Choosing operators to bound an observable: 5 electrons in 4 orbitals of the vinoxy radical with its C2–O bond stretched to 1.40 Å

The vinoxy radical (C₂H₃O, SMILES [CH2]C=O, with its heavy atoms numbered from the left), with its C2–O bond stretched from 1.23 to 1.40 Å. It lies in the xy plane. We keep 5 electrons in 4 atom-centred combinations of ROHF/6-31G orbitals of the doublet, and freeze the other 18. They are 1 = sp(C2→O), 2 = sp(O→C2), 3 = p(O), 4 = pz(O).

Let a_p and b_p remove an up and a down electron from orbital p, and E_pq = a_p†a_q + b_p†b_q. Then H = Σ h_pq E_pq + ½ Σ (pq|rs) (E_pq E_rs − δ_qr E_ps) is defined by these rounded integrals, with h_pq = h_qp and (pq|rs) = (qp|rs) = (rs|pq). Any others are set to zero. That can drop small repulsion integrals, apart from their mean field, which we add to h. With that and the rounding, this H is only a model of the active space. Energies are in millihartree.
h11 = −2254, h22 = −3634, h33 = −3153, h44 = −2982, h12 = −496, h13 = −4, h23 = −1
(11|11) = 778, (11|22) = 531, (11|33) = 420, (11|44) = 406, (22|22) = 1038, (22|33) = 776, (22|44) = 729, (33|33) = 774, (33|44) = 656, (44|44) = 688
(12|12) = 15, (13|13) = 7, (14|14) = 3, (23|23) = 73, (24|24) = 66, (34|34) = 35
(11|12) = 31, (11|13) = 2, (22|12) = 5, (33|12) = −7, (44|12) = −8, (44|13) = 2
(13|23) = 6, (14|24) = 2

E₀ is the lowest energy of this finite-basis H for 5 electrons with total spin 1/2. ⟨H⟩ is linear in the moments γ_pq = ⟨E_pq⟩ and Γ(pq|rs) = ⟨E_pq E_rs⟩ − δ_qr γ_ps, the spin-free one- and two-electron reduced density matrices (RDMs). As H is real, we can take the state to be real, with γ_pq = γ_qp and Γ(pq|rs) = Γ(rs|pq) = Γ(qp|sr). Minimizing ⟨H⟩ over all values of the moments that meet a chosen set of necessary conditions is a semidefinite program, and gives a lower bound (the variational 2-RDM method, or bootstrap).

Our operators are the excitations E_pq, the triplet excitations M_pq = √6 b_p†a_q, the singlet pairs S_pq = b_q a_p + b_p a_q, the triplet pairs T_pq = √6 a_q a_p, the hole pairs S† and T†, and c_p = √2 a_p and c†. The square roots only clear fractions. Averaging a state over all directions of its spin leaves γ and Γ unchanged, so we always do so, for trial states too. Then γ and Γ determine the averages of our operators' products. Normal ordering gives
⟨M_pq†M_rs⟩ = 3δ_pr γ_qs − Γ(qp|rs) − 2Γ(qs|rp)
⟨S_pq†S_rs⟩ = Γ(pr|qs) + Γ(ps|qr)
⟨T_pq†T_rs⟩ = Γ(pr|qs) − Γ(ps|qr)
For holes, add 2δ_pq w_rs + 2δ_rs w_pq − δ_ps w_rq − δ_rq w_ps to each Γ(pq|rs), where w = δ − γ.

The N-representability conditions that we impose are:
- Sum rules, two for the number of electrons and one for the total spin: Σ γ_pp = 5, Σ_r Γ(pq|rr) = 4γ_pq and Σ Γ(pq|qp) = −4.
- Box bounds: 0 ≤ γ_pp ≤ 2, 0 ≤ Γ(pp|qq) ≤ 4, and any other γ is within ±1 and Γ within ±2.
- ⟨A†A⟩ ≥ 0 for each single operator A above.
- The square O†O has ⟨O†O⟩ ≥ 0 for every real combination O of the operators in a chosen basis, so that their moment matrix ⟨A†B⟩ is positive semidefinite. It has a block for each type of operator, and the constant 1 counts as type E. Complete blocks give the P (S, T), Q (S†, T†) and G (E, M) conditions.

This H is small enough to diagonalize, so we do that first. To make a trial state, we take the main kets of the exact lowest state, and optimize and round their amplitudes. This trial state, which we don't normalize, gives an upper bound. In its kets, pq creates the singlet pair a_p†b_q† + a_q†b_p†, pp creates a_p†b_p†, and a lone p creates a_p†.
ψ = 100|22 33 4⟩ + 94|12 33 4⟩ + 57|11 33 4⟩ + 6|24 33 1⟩ − 3|11 22 4⟩
Its energy is U ≈ −10051.468, and its correlation energy, counted from the determinant of its most occupied natural orbitals, is 18.1. The orbitals hold 0.77, 1.23, 2.00 and 1.00 electrons. By the gap we mean U minus the lower bound, and by a gain or loss a rise or fall of the lower bound. We also solve with complete blocks beforehand, and use that bound and E₀ to judge our progress and decide when to stop.

We want to bound X = Γ(13|13) in the lowest state with this number and spin. It is twice the amplitude for moving a pair between orbitals 1 and 3, and is −0.020 in ψ. That lowest state has ⟨H⟩ ≤ U, so we add that to the conditions, and find the least and the greatest X that they allow. We start from 23 operators, add 3 by a greedy search for the energy's bound, and drop 5 that add little to it. That gives this basis:
Block E: all but E44
Block M: M11, M12, M21
Block T†: T13†, T23†

We first find the interval that complete blocks allow, so that we can stop if ours gets nearly as narrow. At each step we look for single operators or groups of up to three that would rule out the solution at either end, and shortlist them by cheap estimates that use ψ. We try each candidate by solving for both ends again, and keep the one that narrows the interval most per operator. Those that we show or work through are picked afterwards: the winner, the best for each end and for the energy, and a sample that favours the better ones. We give each with the lowest eigenvalue that its block would have at each end's solution, and with what it would gain for the energy's own lower bound. The ends are rounded outwards, and their rises and falls follow from the rounded ends. Choices are made before rounding, and ties or very near ties are broken arbitrarily. Gains, losses and computed bounds follow from the rounded gaps, so a very small gain or loss shows as zero. Moments, matrix entries, weights and other diagnostics are each rounded from unrounded values, so they can disagree in the last digits, or show as zero when small. Numbers are computed in floating point unless they are called proved. Proved bounds are also rounded outwards, and the proof rounds U up. By the minimizer we mean the optimal moments, taken near their analytic centre if they aren't unique.

Step 1. Now −0.551 ≤ X ≤ 0.276, and the gap is 23.96. We try 14 candidates, and show 7.
The solution with the least X has Γ(33|33) = 1.35 (2.00 in ψ) and Γ(13|13) = −0.55 (−0.02 in ψ; coefficient 7 in ⟨H⟩). For A = S33† and B = S11†,
⟨A†A⟩ = 4 − 4γ33 + 2Γ(33|33) = 0
⟨A†B⟩ = 2Γ(13|13) = −1.10, ⟨B†B⟩ = 4 − 4γ11 + 2Γ(11|11) = 1.20
So O = A + 0.6B has ⟨O†O⟩ = −0.89, against 0.44 in ψ.
add | eigenvalue at the least X | at the greatest | rise of the least X | fall of the greatest | gain for the energy
M13 | −0.000008 | −0.000025 | 0.000 | 0.000 | 0.01
M31 | −0.00025 | −0.000088 | 0.000 | 0.000 | 0.01
M44 | −0.0025 | −0.0064 | 0.002 | 0.005 | 0.81
S11†, S33† | −0.66 | −0.20 | 0.287 | 0.093 | 1.61
S22†, S33†, S44† | −1.1 | −0.91 | 0.386 | 0.182 | 15.75
S33†, S44† | −0.92 | −0.90 | 0.151 | 0.124 | 10.92
T12† | −0.000009 | −0.000068 | 0.000 | 0.000 | 0.00
We keep S11† and S33†.

Step 2. Now −0.264 ≤ X ≤ 0.183, and the gap is 22.35. We try 18 candidates, and show 8.
The solution with the least X has Γ(11|11) = 0.1830 (0.22 in ψ), Γ(12|21) = 0.471 (0.55 in ψ; coefficient 15 in ⟨H⟩), Γ(11|12) = 0.3229 and Γ(11|22) = 0.640. For O = S11 − 0.6 S12,
⟨O†O⟩ = 2Γ(11|11) + 0.36[Γ(11|22) + Γ(12|21)] − 2.4Γ(11|12) = 0.3660 + 0.4000 − 0.7750 = −0.0090, against 0.0022 in ψ.
add | at the least | at the greatest | rise | fall | energy
M22, M33 | −0.10 | −0.065 | 0.021 | 0.019 | 1.09
M23 | −0.000005 | 0 | 0.000 | 0.000 | 0.00
M32 | −0.000043 | −0.000021 | 0.000 | 0.000 | 0.00
S11, S12 | −0.0072 | −0.00048 | 0.001 | 0.000 | 0.00
S11, S12, S44 | −0.039 | −0.036 | 0.002 | 0.002 | 0.93
S22† | −0.024 | −0.000027 | 0.004 | 0.000 | 0.29
S23† | −0.0016 | −0.0020 | 0.000 | 0.000 | 0.00
S44† | −0.95 | −0.88 | 0.080 | 0.082 | 13.26
We keep S44†, which puts a singlet pair into pz(O).

Step 3. Now −0.184 ≤ X ≤ 0.101, and the gap is 9.09. We try 18 candidates, and show 6.
The solution with the greatest X has Γ(14|14) = −0.06 (0.00 in ψ; coefficient 3 in ⟨H⟩) and Γ(14|24) = −0.05 (0.00 in ψ; coefficient 4 in ⟨H⟩). For A = S44†, B = S12† and C = S11†,
⟨A†A⟩ = 4 − 4γ44 + 2Γ(44|44) = 0.01
⟨A†B⟩ = 2Γ(14|24) = −0.10, ⟨B†B⟩ = 2 − γ11 − γ22 + Γ(11|22) + Γ(12|21) = 1.14
⟨A†C⟩ = 2Γ(14|14) = −0.12, ⟨B†C⟩ = −2γ12 + 2Γ(11|12) = −1.23, ⟨C†C⟩ = 4 − 4γ11 + 2Γ(11|11) = 1.33
So O = A + 0.8B + 0.7C has ⟨O†O⟩ = −0.31, against 0.001 in ψ.
add | at the least | at the greatest | rise | fall | energy
M22 | −0.047 | −0.044 | 0.021 | 0.013 | 0.86
M32 | −0.000023 | −0.000037 | 0.000 | 0.000 | 0.00
S11, S12, S33 | −0.033 | −0.0060 | 0.022 | 0.005 | 0.00
S11, S12, S44 | 0.017 | −0.016 | 0.000 | 0.000 | 0.02
S12† | −0.11 | −0.15 | 0.037 | 0.022 | 2.19
T12† | 0.0033 | −0.00012 | 0.000 | 0.000 | 0.00
We keep S12†, which puts a singlet pair into sp(C2→O) and sp(O→C2).

Step 4. Now −0.147 ≤ X ≤ 0.079, and the gap is 6.90. We try 15 candidates, and show 8.
The solution with the least X has Γ(33|33) = 1.88 (2.00 in ψ) and Γ(13|13) = −0.15 (−0.02 in ψ; coefficient 7 in ⟨H⟩). For A = S23†, B = S33† and C = S11†,
⟨A†A⟩ = 2 − γ22 − γ33 + Γ(22|33) + Γ(23|32) = 0
⟨A†B⟩ = −2γ23 + 2Γ(23|33) = 0.008, ⟨B†B⟩ = 4 − 4γ33 + 2Γ(33|33) = 0.066
⟨A†C⟩ = 2Γ(12|13) = 0.004, ⟨B†C⟩ = 2Γ(13|13) = −0.293, ⟨C†C⟩ = 4 − 4γ11 + 2Γ(11|11) = 1.31
So O = A − B − 0.2C has ⟨O†O⟩ = −0.016, against 0.039 in ψ.
add | at the least | at the greatest | rise | fall | energy
M13 | −0.000006 | −0.000077 | 0.000 | 0.000 | 0.01
M31 | −0.000006 | −0.00026 | 0.000 | 0.000 | 0.01
M32 | −0.00018 | −0.000089 | 0.000 | 0.000 | 0.01
M44 | −0.0077 | −0.015 | 0.005 | 0.029 | 2.46
S11, S12, S33 | −0.042 | −0.0082 | 0.027 | 0.011 | 0.13
S11, S12, S44 | −0.0036 | −0.0081 | 0.000 | 0.001 | 0.03
S22† | −0.057 | −0.034 | 0.018 | 0.008 | 0.67
S23† | −0.0085 | −0.0019 | 0.000 | 0.000 | 0.02
We keep M44, which flips the spin in pz(O).

Step 5. Now −0.142 ≤ X ≤ 0.050, and the gap is 4.44. We try 18 candidates, and show 8.
The solution with the least X has Γ(12|22) = 0.582 (0.609 in ψ; coefficient 10 in ⟨H⟩), Γ(11|22) = 0.588 (0.557 in ψ), γ11 = 0.769, γ12 = 0.942, γ22 = 1.24, Γ(12|21) = 0.56 and Γ(22|22) = 0.67. For O = M21 − 0.6 M22,
⟨O†O⟩ = [3γ11 − 2Γ(11|22) − Γ(12|21)] + 0.36[3γ22 − 3Γ(22|22)] − 1.2[3γ12 − 3Γ(12|22)] = 0.571 + 0.616 − 1.296 = −0.109, against 0.007 in ψ.
add | at the least | at the greatest | rise | fall | energy
M13 | −0.000002 | −0.0036 | 0.000 | 0.001 | 0.02
M22 | −0.090 | −0.014 | 0.017 | 0.009 | 0.84
M31 | −0.000030 | −0.025 | 0.000 | 0.001 | 0.03
M33 | −0.0076 | −0.0089 | 0.005 | 0.001 | 0.10
S22† | −0.055 | −0.014 | 0.020 | 0.001 | 0.92
T12, T13, T23 | −0.0040 | −0.00060 | 0.000 | 0.000 | 0.00
T13, T23 | −0.0031 | 0.047 | 0.000 | 0.000 | 0.00
T14†, T24†, T34† | −0.0026 | −0.026 | 0.001 | 0.001 | 0.03
We keep M22, which flips the spin in sp(O→C2).

Step 6. Now −0.125 ≤ X ≤ 0.041, and the gap is 3.60. We try 16 candidates, and show 6.
The solution with the least X has Γ(12|31) = 0.022 (0.000 in ψ; coefficient 0 in ⟨H⟩) and γ22 = 1.236 (1.226 in ψ). For A = T12† and B = T13†,
⟨A†A⟩ = 6 − 3γ11 − 3γ22 + Γ(11|22) − Γ(12|21) = 0.001
⟨A†B⟩ = −3γ23 + Γ(11|23) − Γ(12|31) = −0.025, ⟨B†B⟩ = 6 − 3γ11 − 3γ33 + Γ(11|33) − Γ(13|31) = 0.017
So O = A + 0.7B has ⟨O†O⟩ = −0.026, against 0.0036 in ψ.
add | at the least | at the greatest | rise | fall | energy
M13 | −0.000091 | −0.00060 | 0.000 | 0.000 | 0.02
M23, M31 | −0.039 | −0.018 | 0.000 | 0.000 | 0.04
S11, S12, S33 | −0.022 | −0.0010 | 0.018 | 0.000 | 0.07
S13† | −0.039 | −0.020 | 0.001 | 0.000 | 0.04
S22† | −0.030 | −0.018 | 0.020 | 0.010 | 1.47
T12† | −0.022 | −0.0076 | 0.000 | 0.000 | 0.02
We keep S22†, which puts a singlet pair into sp(O→C2).

Step 7. Now −0.1048 ≤ X ≤ 0.0304, and the gap is 2.127. We try 16 candidates, and show 5.
The solution with the greatest X has Γ(22|33) = 2.41 (2.45 in ψ) and Γ(12|33) = 1.891 (1.913 in ψ; coefficient −14 in ⟨H⟩). For A = M22, B = M12, C = M33 and D = M44,
⟨A†A⟩ = 3γ22 − 3Γ(22|22) = 1.6730
⟨A†B⟩ = −3Γ(12|22) = −1.8323, ⟨B†B⟩ = 3γ22 − 2Γ(11|22) − Γ(12|21) = 2.0154
⟨A†C⟩ = −Γ(22|33) − 2Γ(23|32) = 0.035, ⟨B†C⟩ = −Γ(12|33) − 2Γ(13|32) = 0.000, ⟨C†C⟩ = 3γ33 − 3Γ(33|33) = 0.119
⟨A†D⟩ = −Γ(22|44) − 2Γ(24|42) = 0.134, ⟨B†D⟩ = −Γ(12|44) − 2Γ(14|42) = −0.002, ⟨C†D⟩ = −Γ(33|44) − 2Γ(34|43) = 0, ⟨D†D⟩ = 3γ44 − 3Γ(44|44) = 2.87
So O = A + 0.9B − 0.3C − 0.05D has ⟨O†O⟩ = −0.0090, against 0.0078 in ψ.
add | at the least | at the greatest | rise | fall | energy
M31 | −0.00068 | −0.024 | 0.0000 | 0.0006 | 0.014
M32 | −0.00068 | −0.011 | 0.0000 | 0.0004 | 0.011
M33 | −0.018 | −0.0073 | 0.0040 | 0.0049 | 0.248
S11, S12, S33 | −0.010 | −0.00012 | 0.0171 | 0.0000 | 0.001
T12† | −0.0079 | −0.012 | 0.0001 | 0.0004 | 0.009
We keep M33, which flips the spin in p(O).

Step 8. Now −0.1008 ≤ X ≤ 0.0255, and the gap is 1.879. We try 12 candidates, and show 8.
The solution with the least X has Γ(13|13) = −0.101 (−0.02 in ψ; coefficient 7 in ⟨H⟩), Γ(13|23) = 0.091 (0.02 in ψ; coefficient 12 in ⟨H⟩), Γ(11|11) = 0.2168, Γ(11|12) = 0.3432, Γ(11|22) = 0.567, Γ(12|21) = 0.549 and Γ(33|33) = 1.95. For O = S11 − 0.6 S12 + 0.1 S33,
⟨O†O⟩ = 2Γ(11|11) + 0.36[Γ(11|22) + Γ(12|21)] + 0.02Γ(33|33) − 2.4Γ(11|12) + 0.4Γ(13|13) − 0.24Γ(13|23) = 0.4336 + 0.4018 + 0.0390 − 0.8237 − 0.0404 − 0.0218 = −0.0115, against 0.030 in ψ.
add | at the least | at the greatest | rise | fall | energy
M13, M23, M31 | −0.062 | −0.016 | 0.0004 | 0.0006 | 0.031
M13, M23, M32 | −0.066 | −0.017 | 0.0004 | 0.0007 | 0.029
M31 | −0.00042 | −0.016 | 0.0000 | 0.0003 | 0.007
M32 | −0.0035 | −0.017 | 0.0002 | 0.0003 | 0.005
S11, S12, S33 | −0.010 | 0.0017 | 0.0164 | 0.0000 | 0.000
S11, S12, S44 | −0.013 | −0.091 | 0.0007 | 0.0144 | 0.533
S12, S22, S44 | −0.0054 | −0.068 | 0.0002 | 0.0136 | 0.505
S23† | −0.030 | −0.0064 | 0.0004 | 0.0001 | 0.007
We keep S11, S12 and S33.

Step 9. Now −0.0844 ≤ X ≤ 0.0255, and the gap is 1.879. We try 15 candidates, and show 9.
The solution with the greatest X has Γ(14|14) = −0.043 (0.00 in ψ; coefficient 3 in ⟨H⟩), Γ(14|24) = 0.039 (0.00 in ψ; coefficient 4 in ⟨H⟩), Γ(11|11) = 0.21, Γ(11|12) = 0.344, Γ(11|22) = 0.56, Γ(12|21) = 0.55 and Γ(44|44) = 0.02. For O = S11 + S44 − 0.6 S12,
⟨O†O⟩ = 2Γ(11|11) + 2Γ(44|44) + 0.36[Γ(11|22) + Γ(12|21)] + 4Γ(14|14) − 2.4Γ(11|12) − 2.4Γ(14|24) = 0.42 + 0.04 + 0.40 − 0.17 − 0.83 − 0.09 = −0.23, against 0.002 in ψ.
add | at the least | at the greatest | rise | fall | energy
M13 | −0.00021 | −0.0014 | 0.0001 | 0.0003 | 0.022
M13, M23 | −0.017 | −0.0042 | 0.0003 | 0.0005 | 0.028
M13, M23, M32 | −0.039 | −0.017 | 0.0003 | 0.0007 | 0.029
M32 | −0.0020 | −0.017 | 0.0001 | 0.0003 | 0.005
S13 | −0.00025 | 0.0002 | 0.0001 | 0.0000 | 0.001
S22 | −0.0029 | 0.0011 | 0.0064 | 0.0000 | 0.000
S44 | −0.037 | −0.092 | 0.0032 | 0.0145 | 0.610
S13† | −0.014 | −0.0056 | 0.0003 | 0.0003 | 0.005
T12† | −0.0069 | −0.011 | 0.0003 | 0.0002 | 0.005
We keep S44, which takes a singlet pair from pz(O).

Step 10. Now −0.0812 ≤ X ≤ 0.0110, and the gap is 1.269. We try 15 candidates, and show 9.
The solution with the least X has Γ(33|33) = 1.966 (1.999 in ψ) and Γ(13|33) = 0.012 (0.000 in ψ; coefficient 0 in ⟨H⟩). For A = S33†, B = S13† and C = S22†,
⟨A†A⟩ = 4 − 4γ33 + 2Γ(33|33) = 0.020
⟨A†B⟩ = −2γ13 + 2Γ(13|33) = 0.023, ⟨B†B⟩ = 2 − γ11 − γ33 + Γ(11|33) + Γ(13|31) = 0.014
⟨A†C⟩ = 2Γ(23|23) = −0.092, ⟨B†C⟩ = 2Γ(12|32) = 0.01, ⟨C†C⟩ = 4 − 4γ22 + 2Γ(22|22) = 0.43
So O = A − 0.8B + 0.2C has ⟨O†O⟩ = −0.031, against 0.0094 in ψ.
add | at the least | at the greatest | rise | fall | energy
M13 | −0.0010 | −0.0032 | 0.0002 | 0.0006 | 0.033
M13, M23, M32 | −0.073 | −0.023 | 0.0006 | 0.0009 | 0.037
M31 | −0.027 | −0.018 | 0.0001 | 0.0002 | 0.009
M32 | −0.025 | −0.023 | 0.0002 | 0.0002 | 0.008
S13, S22 | −0.0033 | −0.0037 | 0.0059 | 0.0004 | 0.026
S13, S22, S23 | −0.0092 | −0.010 | 0.0059 | 0.0005 | 0.032
S22 | −0.0022 | −0.00025 | 0.0056 | 0.0002 | 0.007
S23 | −0.00049 | −0.0021 | 0.0001 | 0.0002 | 0.019
S13† | −0.023 | −0.014 | 0.0004 | 0.0001 | 0.002
We keep S22, which takes a singlet pair from sp(O→C2).

We have added 13 operators. We stop here, because little is left to gain in this way. A greedy search for the energy's bound, in which we allow larger groups, would have added M13, M22, M33, M44, S11, S12, S33, S44, S11†, S12†, S22†, S33† and S44† instead.
basis | least X | greatest X | energy's gap
chosen for X | −0.076 | 0.011 | 1.262
chosen for the energy | −0.081 | 0.011 | 1.236
complete | −0.072 | 0.009 | 1.153

For a proof, we bound H + fX from below with our basis, where 1/|f| is about the multiplier of the energy condition at each end. The certificates, rounded to rational numbers and verified in exact arithmetic, prove that in every state with this number and spin:
⟨H⟩ + 82X ≥ −10057.67, so ⟨H⟩ ≤ −10051.46 gives X ≥ −0.076.
⟨H⟩ − 45X ≥ −10051.96, so ⟨H⟩ ≤ −10051.46 gives X ≤ 0.012.
So we have proved −0.076 ≤ X ≤ 0.012 in the lowest state of this H with this number and spin. The exact state from our earlier diagonalization has X ≈ −0.018.